XY star of five spins with a mode that stretches one bond and shortens another

With Pauli matrices X, Y, Z, and no cut-off on the quanta, whose energy is the unit,
H = h + a†a + gV(a + a†), g = 0.3,
h = Z₁ + Z₂ + Z₃ + Z₄ + Z₅ + 0.5(X₁X₂ + Y₁Y₂ + X₁X₃ + Y₁Y₃ + X₁X₄ + Y₁Y₄ + X₁X₅ + Y₁Y₅),
V = X₁X₂ + Y₁Y₂ − X₁X₄ − Y₁Y₄.
Enclose the lowest energy E.

Bounds, which may include a small safety margin, are rounded outwards (lower ones down, upper ones up). Gaps come from the printed numbers.

h has the lowest level −5.000. With |A|² = A†A, dropping |a + gV|² leaves h − 0.09V² ≥ −5.393, where
V² = 4 − 2(Z₁Z₂ + Z₁Z₄ + X₂X₄ + Y₂Y₄).
The bound ignores the commutators
C = [h, V] = −i(Z₁X₂Y₃ − Z₁Y₂X₃ + Z₁X₂Y₅ − Z₁Y₂X₅ + Z₁X₃Y₄ − Z₁Y₃X₄ − Z₁X₄Y₅ + Z₁Y₄X₅) − 2i(Z₁X₂Y₄ − Z₁Y₂X₄),
D = [V, C] = −4(X₁X₂ + Y₁Y₂ + X₁X₃ + Y₁Y₃ + X₁X₄ + Y₁Y₄ + X₁X₅ + Y₁Y₅) − 2(X₁X₂Y₃Y₄ + X₁Y₂Y₃X₄ + Y₁X₂X₃Y₄ + Y₁Y₂X₃X₄ + X₁X₂Y₄Y₅ + X₁Y₂X₄Y₅ + Y₁X₂Y₄X₅ + Y₁Y₂X₄X₅) + 4(X₁Y₂X₃Y₄ + Y₁X₂Y₃X₄ + X₁Y₂Y₄X₅ + Y₁X₂X₄Y₅),
C†C = 16 + 4(X₂X₃ + Y₂Y₃ − X₂X₄ − Y₂Y₄ + X₂X₅ + Y₂Y₅ + X₃X₄ + Y₃Y₄ + X₃X₅ + Y₃Y₅ + X₄X₅ + Y₄Y₅) − 2(Z₂Z₃ + Z₂Z₅ + Z₃Z₄ + Z₄Z₅) − 8Z₂Z₄ + 2(X₂X₃Y₄Y₅ + X₂Y₃Y₄X₅ + Y₂X₃X₄Y₅ + Y₂Y₃X₄X₅) − 4(X₂Y₃X₄Y₅ + Y₂X₃Y₄X₅).

Eigenstates have ⟨[H, Va]⟩ = ⟨(C − V)a − gV²⟩ = 0. Adding cg times this and its adjoint turns the square into |a + g(1 − c)V − gcC|², and leaves h − g²[(1 + c²)V² − c(1 − c)D + c²C†C]. Its lowest level, a lower bound on E for any c, is at least −5.248 at c = 0.15, −5.230 at 0.2, −5.228 at 0.25, −5.240 at 0.3 and −5.313 at 0.4 (near the best of eleven values tried, 20 ms in all). For c = 0.25 the operator is
h − 0.095625V² + 0.016875D − 0.005625C†C = −0.4725 + Z₁ + Z₂ + Z₃ + Z₄ + Z₅ + 0.4325(X₁X₂ + Y₁Y₂ + X₁X₃ + Y₁Y₃ + X₁X₄ + Y₁Y₄ + X₁X₅ + Y₁Y₅) + 0.19125(Z₁Z₂ + Z₁Z₄) − 0.0225(X₂X₃ + Y₂Y₃ + X₂X₅ + Y₂Y₅ + X₃X₄ + Y₃Y₄ + X₃X₅ + Y₃Y₅ + X₄X₅ + Y₄Y₅) + 0.01125(Z₂Z₃ + Z₂Z₅ + Z₃Z₄ + Z₄Z₅) + 0.21375(X₂X₄ + Y₂Y₄) + 0.045Z₂Z₄ − 0.03375(X₁X₂Y₃Y₄ + X₁Y₂Y₃X₄ + Y₁X₂X₃Y₄ + Y₁Y₂X₃X₄ + X₁X₂Y₄Y₅ + X₁Y₂X₄Y₅ + Y₁X₂Y₄X₅ + Y₁Y₂X₄X₅) + 0.0675(X₁Y₂X₃Y₄ + Y₁X₂Y₃X₄ + X₁Y₂Y₄X₅ + Y₁X₂X₄Y₅) − 0.01125(X₂X₃Y₄Y₅ + X₂Y₃Y₄X₅ + Y₂X₃X₄Y₅ + Y₂Y₃X₄X₅) + 0.0225(X₂Y₃X₄Y₅ + Y₂X₃Y₄X₅).

The adiabatic bound works with the coordinate q = (a + a†)/2 instead. The zero-point energy of an oscillator of frequency κ gives a†a ≥ (1 − κ²)q² − (1 − κ)/2, and what is left can be minimized at each q. The lowest level of h + 0.6qV is concave in q, so it lies above its chords, and its slope is at most 1.74 in size. At q = 0, ±0.2, …, ±1.2 it is at least −5.001, −5.029, −5.113, −5.245, −5.418, −5.623, −5.855. With κ = 0.6 the worst piece is −4.849 − 0.66q + 0.64q² − 0.2, at q ≈ 0.516, so E ≥ −5.220. A finer and wider grid gives −5.215 at κ = 0.6, and a coherent state at q = 0 gives E ≤ −4.999.

Ritz gives −5.118 with 1 quantum, −5.1385 with 2 and −5.142618 with 4. From below, E ≥ x if every 32×32 pivot Fₙ = h + n − x − (n + 1)g²VFₙ₊₁⁻¹V is positive, where a completed square shows Fₙ ≥ n/2 for large n. With that and Ritz at 16 quanta, E is in [−5.1426806, −5.1426805] (70 ms). Relative to the shift from h's level (≈ 0.143) the gaps are 175% (square), 60% (commutator) and 51% (adiabatic).

uncertified means | h | V² | D | C†C
lowest level at c = 0 | −4.97 | 4.71 | 15.75 | 13.17
at c = 0.25 | −4.97 | 4.67 | 15.78 | 13.33
Ritz state, with ⟨a†a⟩ ≈ 0.082 | −4.88 | 4.50 | 15.06 | 15.70

As g varies, with the lower bounds on the left:
g | square | commutator (c) | adiabatic (κ) | E | coherent state
0.075 | −5.023 | −5.013 (0.2) | −5.016 (0.97) | [−5.008, −5.007] | −4.999
0.15 | −5.093 | −5.053 (0.25) | −5.051 (0.9) | [−5.032, −5.031] | −4.999
0.225 | −5.213 | −5.122 (0.25) | −5.115 (0.8) | [−5.074, −5.073] | −4.999
0.3 | −5.393 | −5.228 (0.25) | −5.215 (0.6) | [−5.143, −5.142] | −4.999
0.45 | −5.968 | −5.604 (0.25) | −5.681 (0.2) | [−5.437, −5.436] | −5.237
0.6 | −6.905 | −6.448 (0.15) | −6.703 (0.1) | [−6.273, −6.272] | −6.226